Four estimates tested against bounds for hard-core bosons on a graph of six sites and ten bonds

The bonds ⟨ij⟩ are 1–2, 1–3, 2–3, 2–4, 2–5, 3–4, 3–5, 4–5, 4–6, 5–6. N bosons, at most one to a site, have H = Σ [V nᵢnⱼ − t(bᵢ†bⱼ + bⱼ†bᵢ)]. On which side of the lowest eigenvalue E₀ do the usual estimates from three moments of a state φ fall?
  (a) N = 3; t = 1; V = −1; φ is built from a configuration of lowest energy
  (b) N = 3; t = 2; V = 3; φ is built from a configuration of lowest energy
  (c) N = 3; t = 1; V = −2; φ is spread over all configurations

Bounds are rounded outwards (lower ones down, upper ones up), while estimates and Ritz values are rounded to the nearest. Percentages come from the rounded numbers as printed.

(a) No off-diagonal element is positive, so by Perron–Frobenius some ground state is nonnegative and has every symmetry. Up to the site permutations (1 6)(2 4 3 5) and (2 3), the amplitudes (with their weights) are ψ₁ on 111000 (2), ψ₂ on 110100 (8), ψ₃ on 110001 (4), ψ₄ on 100110 (2), ψ₅ on 011100 (4). The weight w counts the configurations that share an amplitude. H is symmetric for the squared norm Σ wψ², and ⟨H⟩ = Σ wψ(Hψ)/Σ wψ². On the amplitudes, H acts as
  (Hψ)₁ = −3ψ₁ − 4ψ₂
  (Hψ)₂ = −ψ₁ − 4ψ₂ − ψ₃ − ψ₄ − ψ₅
  (Hψ)₃ = −2ψ₂ − 4ψ₃ − ψ₄
  (Hψ)₄ = −4ψ₂ − 2ψ₃ − ψ₄ − 2ψ₅
  (Hψ)₅ = −2ψ₂ − ψ₄ − 6ψ₅

φ = (1, 0, 0, 0, 0) has Hφ = (−3, −1, 0, 0, 0) and H²φ = (13, 7, 2, 4, 2). Its means of H, H² and H³ are −6/2, 26/2, −134/2, so its energy is η = −3, with variance σ² = 4 and third central moment κ = −4. In the span of φ and Hφ, the Ritz values are η + y ± √(y² + σ²) with y = κ/(2σ²), here −7/2 ± √(1/4 + 4) ≈ −5.562, −1.438, and φ's squared overlap with the lower state is p = [1 + y/√(y² + σ²)]/2 ≈ 0.379.

For any positive ψ, the lowest level is a weighted average of the entry-by-entry ratios Hψ/ψ, as the overlap of ψ with that nonnegative ground state shows. So the least ratio is a lower bound (Barta), while ⟨H⟩ is an upper bound. ψ = (17, 22, 17, 26, 32) gives Hψ = (−139, −180, −138, −212, −262), with ratios of about −8.18, −8.18, −8.12, −8.15, −8.19. The least gives E₀ ≥ −131/16 = −8.1875, and ⟨H⟩ = (−4726 − 31680 − 9384 − 11024 − 33536)/(578 + 3872 + 1156 + 1352 + 4096) ≤ −8.1735.

Hence −8.1875 ≤ E₀ ≤ −8.1735, a gap of 0.27% of the trial energy's depth below the best unsymmetrized configuration (at −3). Numerically (uncertified) E₀ ≈ −8.1736, so the lower bound has over 99% of the slack.

Set against that enclosure, the estimates from φ (with the Ritz values and p unrounded) are
  Weinstein, η − σ: −5.000, above E₀
  Temple, η − σ²/(β − η) with the upper Ritz value for β: −5.562, above E₀
  Davidson, which multiplies the lower Ritz value's gain on η by 2 − p: −7.153, above E₀
  connected moments, η − σ⁴/κ: 1.000, above E₀
Temple's formula has returned the lower Ritz value, an upper bound: it needs a β that is at most the second level. Weinstein's interval η ± σ always holds some level, but here not the lowest.

(b) Now
  (Hψ)₁ = 9ψ₁ − 8ψ₂
  (Hψ)₂ = −2ψ₁ + 2ψ₂ − 2ψ₃ − 2ψ₄ − 2ψ₅
  (Hψ)₃ = −4ψ₂ − 3ψ₃ − 2ψ₄
  (Hψ)₄ = −8ψ₂ − 4ψ₃ + 3ψ₄ − 4ψ₅
  (Hψ)₅ = −4ψ₂ − 2ψ₄ + 3ψ₅

φ = (0, 0, 1, 0, 0) has Hφ = (0, −2, −3, −4, 0) and H²φ = (16, 10, 25, 16, 16). Its means of H, H² and H³ are −12/4, 100/4, −588/4, so η = −3, with σ² = 16 and κ = 24. The Ritz values are −9/4 ± √(9/16 + 16) ≈ −6.320, 1.820, and p ≈ 0.592.

ψ = (9, 18, 31, 31, 13) gives Hψ = (−63, −132, −227, −227, −95), with ratios of about −7, −7.33, −7.32, −7.32, −7.31. The least gives E₀ ≥ −22/3 ≥ −7.3334, and ⟨H⟩ = (−1134 − 19008 − 28148 − 14074 − 4940)/(162 + 2592 + 3844 + 1922 + 676) ≤ −7.3188.

Hence −7.3334 ≤ E₀ ≤ −7.3188, a gap of 0.14% of the trial energy's depth below the best unsymmetrized configuration (at 3). Numerically E₀ ≈ −7.3189, so the lower bound has over 99% of the slack.

Set against that enclosure, the estimates from φ (with the Ritz values and p unrounded) are
  Weinstein: −7.000, above E₀
  Temple: −6.320, above E₀
  Davidson: −7.674, below E₀
  connected moments: −13.667, below E₀

(c) Now
  (Hψ)₁ = −6ψ₁ − 4ψ₂
  (Hψ)₂ = −ψ₁ − 6ψ₂ − ψ₃ − ψ₄ − ψ₅
  (Hψ)₃ = −2ψ₂ − 5ψ₃ − ψ₄
  (Hψ)₄ = −4ψ₂ − 2ψ₃ − 2ψ₄ − 2ψ₅
  (Hψ)₅ = −2ψ₂ − ψ₄ − 9ψ₅

φ = (1, 1, 1, 1, 1) has Hφ = (−10, −10, −8, −10, −12) and H²φ = (100, 100, 70, 100, 138). Its means of H, H² and H³ are −200/20, 2032/20, −20864/20, so η = −10, with σ² = 8/5 and κ = 24/5. The Ritz values are −17/2 ± √(9/4 + 8/5) ≈ −10.462, −6.538, and p ≈ 0.882.

ψ = (25, 28, 16, 30, 56) gives Hψ = (−262, −295, −166, −316, −590), with ratios of about −10.48, −10.54, −10.375, −10.53, −10.54. The least gives E₀ ≥ −295/28 ≥ −10.5358, and ⟨H⟩ = (−13100 − 66080 − 10624 − 18960 − 132160)/(1250 + 6272 + 1024 + 1800 + 12544) ≤ −10.5252.

Hence −10.5358 ≤ E₀ ≤ −10.5252, a gap of 0.23% of the trial energy's depth below the best unsymmetrized configuration (at −6). Numerically E₀ ≈ −10.5255, so the lower bound has 97% of the slack.

Set against that enclosure, the estimates from φ (with the Ritz values and p unrounded) are
  Weinstein: −11.265, below E₀
  Temple: −10.462, above E₀
  Davidson: −10.517, above E₀
  connected moments: −10.533, undecided